Quantum free energy of scalar vibrations on the deltoidal trihexagonal lattice at T = 1/2

The infinite deltoidal trihexagonal lattice has sites A to F in each cell (r₁,r₂). The bonds are A–B, A–C, A–F(0,−1), B–D(−1,0), B–E, B–E(0,−1), C–D, C–E, C–E(1,−1), D–F, E–F, E–F(−1,0) and their translates, where a bare letter means cell 0. Each site has one displacement u, with mass 1 on A, D, E and 2 on B, C, F. Bonds have energy ½κ(u − u′)², with κ = 1 on every bond. With ħ and Boltzmann's constant 1, bound W, the excess of the quantum over the classical free energy per mode.

Bounds are rounded outwards (lower ones down, upper ones up), and the gaps between them come from the printed numbers.

W is the mean of g = T ln(sinh y/y), y = √x, over the eigenvalues x = ω² of D, the matrix of force constants with each row divided by the mass of its site. As a sum of T ln(1 + x/ν²) over Matsubara frequencies ν, g(x) has derivatives of alternating sign. The absolute entries of D map the site weights (1, 1, 1, 1, 4, 1) to (6, 7, 7, 6, 30, 7), at most 15/2 times as much, so x ≤ 15/2.

Each of the two sites A and D has three springs to mass 2, so Dᵢᵢ = 3 and (D²)ᵢᵢ = 3² + 3×1/2 = 21/2.
Each of the three sites B, C and F has four springs to mass 1, so Dᵢᵢ = 2 and (D²)ᵢᵢ = 2² + 4×1/2 = 6.
Site E has six springs to mass 2, so Dᵢᵢ = 6 and (D²)ᵢᵢ = 6² + 6×1/2 = 39.

For k = 0, 1, …, the moments mₖ = ⟨xᵏ⟩ begin 1, 3, 13, 137/2, 805/2, 5031/2, 32573/2, 430533/4. The means of (15/2 − x)xᵏ begin 9/2, 19/2, 29, 445/4, 2013/4, 10319/4.

A Gauss, Radau or Lobatto rule replaces the spectrum by a few weighted nodes with the same moments up to order K, fixing none, one or both ends of x's range as nodes. The others are the roots of a polynomial that is orthogonal under the weight which vanishes at those ends. The rule integrates a Hermite interpolant of g, whose remainder has one sign, so rules with a node at 0 give lower bounds and the others upper bounds.
K = 1: Lobatto gives (3/5) g(0) + (2/5) g(15/2), so W ≥ 0.206.
   Gauss gives g(3), so W ≤ 0.229.
K = 2: Radau gives (4/13) g(0) + (9/13) g(13/3), so W ≥ 0.2214.
   Radau gives (81/97) g(19/9) + (16/97) g(15/2) ≈ 0.1378 + 0.0853, so W ≤ 0.2231.
K = 3: Lobatto gives (161/870) g(0) + 0.69976 g(58/19) + (292/2535) g(15/2) ≈ 0 + 0.16276 + 0.05954, so W ≥ 0.22230.
   Gauss, from the roots of 8x² − 59x + 73, gives 0.66254 g((59 − √1145)/16) + 0.33746 g((59 + √1145)/16) ≈ 0.082683 + 0.139778, so W ≤ 0.22247.
K = 4: Radau, from the roots of 146x² − 1268x + 2161, gives (255/2161) g(0) + 0.6470839 g(2.328604) + 0.2349152 g(6.356327) ≈ 0 + 0.117049 + 0.105339, so W ≥ 0.222388.
   Radau, from the roots of 322x² − 1801x + 1727, gives 0.5156759 g(1.228934) + 0.4038 g(4.364) + (255/3166) g(15/2) ≈ 0.0508022 + 0.1299691 + 0.0416338, so W ≤ 0.222406.

Gaps are relative to the last row's midpoint, W ≈ 0.222.
K | W ≥ | W ≤ | gap/W
5 | 0.2223954 | 0.2223975 | 0.00095%
6 | 0.22239686 | 0.22239705 | 8.6×10⁻⁵%
These rules and 20 exact moments took 0.1 s. The Wigner–Kirkwood series begins 1/4 − 13/360 + 137/11340 − 23/4320 ≈ 0.2206. Over a range of T, K = 6 gives:
T | W ≥ | W ≤
2 | 0.061947 | 0.061948
1 | 0.120826 | 0.120827
1/2 | 0.222396 | 0.222398
1/4 | 0.361500 | 0.361542
1/8 | 0.50192 | 0.50269

The derivatives of √x and ln x alternate too, so the K = 6 rules put the zero-point energy per mode at 0.8058 ≤ ⟨ω⟩/2 ≤ 0.8149. For the classical free energy T⟨ln(ω/T)⟩ they give only the upper bound 0.5554, since the lower rule has a node at ω = 0.